Ground-state conditions on ⟨Z⟩ for the spin-1/2 XXZ model in a field on a bond-depleted body-centred cubic lattice, J = (−1, 0.5), Δ = 2, h = 2

Spins 1/2 with Pauli matrices X, Y, Z sit on an infinite body-centred cubic lattice with 1/2 of its bonds removed. Its 3D cell has six sites (A1 to A3, B1 to B3), and B3(0,0,−1) is B3 shifted by (0,0,−1) cells. Each cell's twelve bonds form two symmetry classes:
class 1, J₁ = −1: A1–B1, A1–B2, A2–B1, A2–B3(0,0,−1), A3–B2, A3–B3 (making chains)
class 2, J₂ = 0.5: A1–B1(0,1,0), A1–B2(1,0,0), A2–B1(0,1,0), A2–B3(−1,−1,−1), A3–B2(1,0,0), A3–B3(−1,−1,0) (making chains)
H = Σ J (XᵢXⱼ + YᵢYⱼ + Δ ZᵢZⱼ) − h Σ Zᵢ counts each bond once, with Δ = 2 and h = 2. Bound m(B), the mean of ⟨Z⟩ over the B sites, from both sides, for every periodic state that has the least energy per site, e.

Bounds and ranges are rounded outwards (lower ends down, upper ends up), and a tiny safety margin can shift even round values. Widths and percentages come from the printed numbers.

Let t₁, t₂ be the means of ⟨XX + YY⟩ over each class, z₁, z₂ those of ⟨ZZ⟩ over each class and m(A), m(B) those of ⟨Z⟩ over each letter's sites. Then e = −t₁ + 0.5 t₂ − 2z₁ + z₂ − m(A) − m(B). Averaged over spin rotations about z, a bond has ⟨XX⟩ = ⟨YY⟩ = t/2. A ground state is stationary, ⟨[H, O]⟩ = 0 for any local O. It is also stable, ⟨P†[H, P]⟩ ≥ 0, as no local operator P can lower its energy (Bratteli–Kishimoto–Robinson). Both conditions are linear in the state, so they survive averaging over symmetries.

Call B1 site 0 and its neighbours A1, A2, A1(0,−1,0), A2(0,−1,0) sites 1 to 4. Then
  [H, X₀]/2i = −2Y₀ − 2Y₀Z₁ − 2Y₀Z₂ + Y₀Z₃ + Y₀Z₄ + Z₀Y₁ + Z₀Y₂ − 0.5 Z₀Y₃ − 0.5 Z₀Y₄
  [H, Y₀]/2i = 2X₀ + 2X₀Z₁ + 2X₀Z₂ − X₀Z₃ − X₀Z₄ − Z₀X₁ − Z₀X₂ + 0.5 Z₀X₃ + 0.5 Z₀X₄
For P = aX₀ + ibY₀, stability reads a²(2m(B) + 4z₁ − 2z₂ + t₁ − 0.5 t₂) + 2ab(−2 − 2m(A)) + b²(2m(B) + 4z₁ − 2z₂ + t₁ − 0.5 t₂) ≥ 0 for all real a and b. In particular a = ±b gives 4m(B) + 8z₁ − 4z₂ + 2t₁ − t₂ − 4 − 4m(A) ≥ 0 and 4m(B) + 8z₁ − 4z₂ + 2t₁ − t₂ + 4 + 4m(A) ≥ 0.

Any state bounds e from above. These repeat a unit along the given cell vectors, perhaps with commuting or disjoint gates on top, so that interval arithmetic can evaluate them on the infinite lattice.
optimized unit | repeated by | e ≤
six unentangled spins | (1,0,0) (0,1,0) (0,0,1) | −3 + 10⁻⁶
six spins with 12 commuting gates exp(−iθSᶻSᶻ), one a bond, in local axes | (1,0,0) (0,1,0) (0,0,1) | −3 + 10⁻⁶
one 16-site and one 8-site cluster | (2,0,0) (0,2,0) (0,0,1) | −3.0213
one 16-site and one 8-site cluster joined by six 4-site gates | (2,0,0) (0,2,0) (0,0,1) | −3.0292

The matrix ⟨P†Q⟩ over any list of operators is positive semidefinite in every state. A ground state averaged over symmetries keeps its energy, so entries can be equated under translations and 6 point operations, and many vanish or coincide by spin symmetries and time reversal. Optimizing over the remaining entries, or moments, is a semidefinite program, whose dual certificate is verified in interval arithmetic. Lists are centred on A1 and B1, with 1 included, and reach is the sum of an operator's sites' distances from the centre, in bonds. This positivity uses X, Y, Z to reach 2 (45+45); H's own bond strings to reach 1 (12+12); other Pauli strings on bonds to reach 1 (24+24); products of spins two steps apart to reach 2 (144+144). Stability uses X, Y, Z to reach 1 (15+15); bond strings to reach 1 (36+36). The equations come from those short products O of two listed operators whose commutator needs no new moment. Each row minimizes and maximizes m(B), and also e where no trial energy is assumed.
row | constraints | moments | equations | m(B) | width, of the possible 2 | e | seconds for m(B)
1 | positivity, and e at most the unentangled state's | 1040 | 0 | 0.241 to 1.000 | 38% | ≥ −3.0517 | 1
2 | positivity, and e at most the best trial state's | 1040 | 0 | 0.282 to 0.657 | 19% | ≥ −3.0517 | 1
3 | positivity and stationarity, with no trial state | 1040 | 22 | −1.000 to 1.000 | 100% | −3.0515 to 3.1705 | 1
4 | row 3, and stability for P on one site | 1040 | 22 | −1.000 to 1.000 | 100% | −3.0515 to 1.0001 | 1
5 | row 3, and stability for sums of one-site operators | 1040 | 22 | −0.554 to 1.000 | 78% | −3.0515 to −0.1570 | 1
6 | row 5, with bond strings in those sums | 1040 | 22 | −0.345 to 1.000 | 67% | −3.0514 to −1.6561 | 1
7 | row 6 without stationarity | 1040 | 0 | −0.356 to 1.000 | 68% | −3.0517 to −1.6555 | 1
8 | row 6, and e at most the best trial state's | 1040 | 22 | 0.286 to 0.656 | 19% | ≥ −3.0514 | 2
9 | row 8 with longer lists | 3450 | 139 | 0.307 to 0.596 | 14% | ≥ −3.0421 | 33

Row 9 takes H's own bond strings to reach 3 (48+48); three-spin products to reach 2 (162+162) for positivity and X, Y, Z to reach 2 (45+45) for stability. The trial energy alone (row 2) leaves a window of 0.375, stability and stationarity alone (row 6) leave 1.345, and together (row 8) they leave 0.37. With no wavefunction at all, the conditions prove e ≤ −1.6561, which is weaker than even the unentangled state.

The rows' certificates aren't printed. Row 9 gives the best lower bound on e, and a trial state the best upper one. So −3.0421 ≤ e ≤ −3.0292, which is 0.0292 to 0.0421 below the unentangled state's −3.
The result is 0.307 ≤ m(B) ≤ 0.596, from row 9. The unentangled state has 1.000, which is ruled out, and the best trial state has 0.502. Row 8 also bounds other symmetry-averaged means:
mean | proved range
t₁ | −0.009 to 0.090
t₂ | −0.364 to −0.094
z₁ | 0.893 to 0.992
XX on A1–A2 (2 steps apart) | −0.010 to 0.061
XX on A1–A1(1,0,0) (2 steps apart) | −0.141 to 0.068
XX on A1–B3 (3 steps apart) | −0.050 to 0.074

At other fields, row 6 needs no trial state to give:
h | m(B) | e | width of e's range, relative to its lower end
0.5 | −0.782 to 1.000 | −2.6458 to −0.8724 | 67%
1 | −0.605 to 1.000 | −2.7435 to −1.1027 | 60%
1.5 | −0.455 to 1.000 | −2.8883 to −1.3680 | 53%
2.5 | −0.248 to 1.000 | −3.5001 to −1.9673 | 44%
3 | −0.097 to 1.000 | −4.0001 to −2.3638 | 41%
4 | 0.292 to 1.000 | −5.0001 to −3.6130 | 28%